The least kinetic energy at given moments

(a) A state of a plane rotor has ⟨c⟩ = 2/3, ⟨c²⟩ = 2/3, ⟨c³⟩ = 1/2, ⟨c⁴⟩ = 13/24, ⟨c⁵⟩ = 5/12 and ⟨c⁶⟩ = 15/32, where c = cos θ and θ is its angle. Bound the least possible value T of ‖∇ψ‖² for such a state, with ‖ψ‖ = 1.
(b) As in (a), with ⟨c⟩ = 88/115, ⟨c²⟩ = 157/230, ⟨c³⟩ = 68/115, ⟨c⁴⟩ = 1027/1840, ⟨c⁵⟩ = 1/2 and ⟨c⁶⟩ = 1783/3680.
(c) As in (a), with ⟨c⟩ = 10/13, ⟨c²⟩ = 19/26, ⟨c³⟩ = 8/13, ⟨c⁴⟩ = 127/208, ⟨c⁵⟩ = 55/104 and ⟨c⁶⟩ = 223/416.

Bounds are rounded outwards (lower ones down, upper ones up). Gaps and percentages come from the rounded numbers as printed.

(a) Every real W(θ) gives T ≥ ⟨W′ − W²⟩. For W = ΣaᵢWᵢ that is a·b − a·Ma, with bᵢ = ⟨Wᵢ′⟩ and Mᵢⱼ = ⟨WᵢWⱼ⟩, and it is largest at Ma = b/2.

Take W₁ = sin θ:
  b₁ = ⟨c⟩ = 2/3
  M₁₁ = ⟨−c² + 1⟩ = −2/3 + 1 = 1/3
The best field is W = sin θ, so T ≥ (1·(2/3))/2 = 1/3 > 0.333.

Add W₂ = c sin θ:
  b₂ = ⟨2c² − 1⟩ = 4/3 − 1 = 1/3
  M₁₂ = ⟨−c³ + c⟩ = −1/2 + 2/3 = 1/6
  M₂₂ = ⟨−c⁴ + c²⟩ = −13/24 + 2/3 = 1/8
That gains nothing.

Add W₃ = c² sin θ:
  b₃ = ⟨3c³ − 2c⟩ = 3/2 − 4/3 = 1/6
  M₁₃ = ⟨−c⁴ + c²⟩ = −13/24 + 2/3 = 1/8
  M₂₃ = ⟨−c⁵ + c³⟩ = −5/12 + 1/2 = 1/12
  M₃₃ = ⟨−c⁶ + c⁴⟩ = −15/32 + 13/24 = 7/96
The best field is W = (−8c²/3 + 4c/3 + 4/3) sin θ, so T ≥ ((4/3)·(2/3) + (4/3)·(1/3) − (8/3)·(1/6))/2 = 4/9 > 0.444.

The given moments are those of ψ = 1 + 2c, as follows from ⟨cⁿ⁺²⟩/⟨cⁿ⟩ = (n + 1)/(n + 2) and odd moments vanishing on the bare measure. In those averages
  norm = ⟨4c² + 4c + 1⟩ = 2 + 1 = 3
  kinetic = ⟨−4c² + 4⟩ = −2 + 4 = 2
so T ≤ 2/3 < 0.667.

So 0.444 ≤ T ≤ 0.667, a gap of 33% of the upper bound. The successive lower bounds 0.333 and 0.444 reach 50% and 67% of it.

(b) Take W₁ = sin θ:
  b₁ = ⟨c⟩ = 88/115
  M₁₁ = ⟨−c² + 1⟩ = −157/230 + 1 = 73/230
The best field is W = (88/73) sin θ, so T ≥ ((88/73)·(88/115))/2 = 3872/8395 > 0.461.

Add W₂ = c sin θ:
  b₂ = ⟨2c² − 1⟩ = 157/115 − 1 = 42/115
  M₁₂ = ⟨−c³ + c⟩ = −68/115 + 88/115 = 4/23
  M₂₂ = ⟨−c⁴ + c²⟩ = −1027/1840 + 157/230 = 229/1840
The best field is W = (6712/3917 − 3632c/3917) sin θ, so T ≥ ((6712/3917)·(88/115) − (3632/3917)·(42/115))/2 > 0.486.

Add W₃ = c² sin θ:
  b₃ = ⟨3c³ − 2c⟩ = 204/115 − 176/115 = 28/115
  M₁₃ = ⟨−c⁴ + c²⟩ = −1027/1840 + 157/230 = 229/1840
  M₂₃ = ⟨−c⁵ + c³⟩ = −1/2 + 68/115 = 21/230
  M₃₃ = ⟨−c⁶ + c⁴⟩ = −1783/3680 + 1027/1840 = 271/3680
The best field is W = (−395712c²/376303 − 35344c/376303 + 628160/376303) sin θ, so T ≥ ((628160/376303)·(88/115) − (35344/376303)·(42/115) − (395712/376303)·(28/115))/2 > 0.493.

The given moments are those of ψ = 1 + 2c + c²/2, as follows from ⟨cⁿ⁺²⟩/⟨cⁿ⟩ = (n + 1)/(n + 2) and odd moments vanishing on the bare measure. In those averages
  norm = ⟨c⁴/4 + 2c³ + 5c² + 4c + 1⟩ = 3/32 + 5/2 + 1 = 115/32
  kinetic = ⟨−c⁴ − 4c³ − 3c² + 4c + 4⟩ = −3/8 − 3/2 + 4 = 17/8
so T ≤ (17/8)/(115/32) = 68/115 < 0.592.

So 0.493 ≤ T ≤ 0.592, a gap of 17% of the upper bound. The successive lower bounds 0.461, 0.486 and 0.493 reach 78%, 82% and 83% of it.

(c) Take W₁ = sin θ:
  b₁ = ⟨c⟩ = 10/13
  M₁₁ = ⟨−c² + 1⟩ = −19/26 + 1 = 7/26
The best field is W = (10/7) sin θ, so T ≥ ((10/7)·(10/13))/2 = 50/91 > 0.5494.

Add W₂ = c sin θ:
  b₂ = ⟨2c² − 1⟩ = 19/13 − 1 = 6/13
  M₁₂ = ⟨−c³ + c⟩ = −8/13 + 10/13 = 2/13
  M₂₂ = ⟨−c⁴ + c²⟩ = −127/208 + 19/26 = 25/208
The best field is W = (16c/47 + 58/47) sin θ, so T ≥ ((58/47)·(10/13) + (16/47)·(6/13))/2 = 26/47 > 0.5531.

Add W₃ = c² sin θ:
  b₃ = ⟨3c³ − 2c⟩ = 24/13 − 20/13 = 4/13
  M₁₃ = ⟨−c⁴ + c²⟩ = −127/208 + 19/26 = 25/208
  M₂₃ = ⟨−c⁵ + c³⟩ = −55/104 + 8/13 = 9/104
  M₃₃ = ⟨−c⁶ + c⁴⟩ = −223/416 + 127/208 = 31/416
The best field is W = (−1872c²/859 + 1328c/859 + 1304/859) sin θ, so T ≥ ((1304/859)·(10/13) + (1328/859)·(6/13) − (1872/859)·(4/13))/2 = 520/859 > 0.6053.

The given moments are those of ψ = 1 + 2c + 2c², as follows from ⟨cⁿ⁺²⟩/⟨cⁿ⟩ = (n + 1)/(n + 2) and odd moments vanishing on the bare measure. In those averages
  norm = ⟨4c⁴ + 8c³ + 8c² + 4c + 1⟩ = 3/2 + 4 + 1 = 13/2
  kinetic = ⟨−16c⁴ − 16c³ + 12c² + 16c + 4⟩ = −6 + 6 + 4 = 4
so T ≤ 4/(13/2) = 8/13 < 0.6154.

So 0.6053 ≤ T ≤ 0.6154, a gap of 1.6% of the upper bound. The successive lower bounds 0.5494, 0.5531 and 0.6053 reach 89%, 90% and 98.4% of it.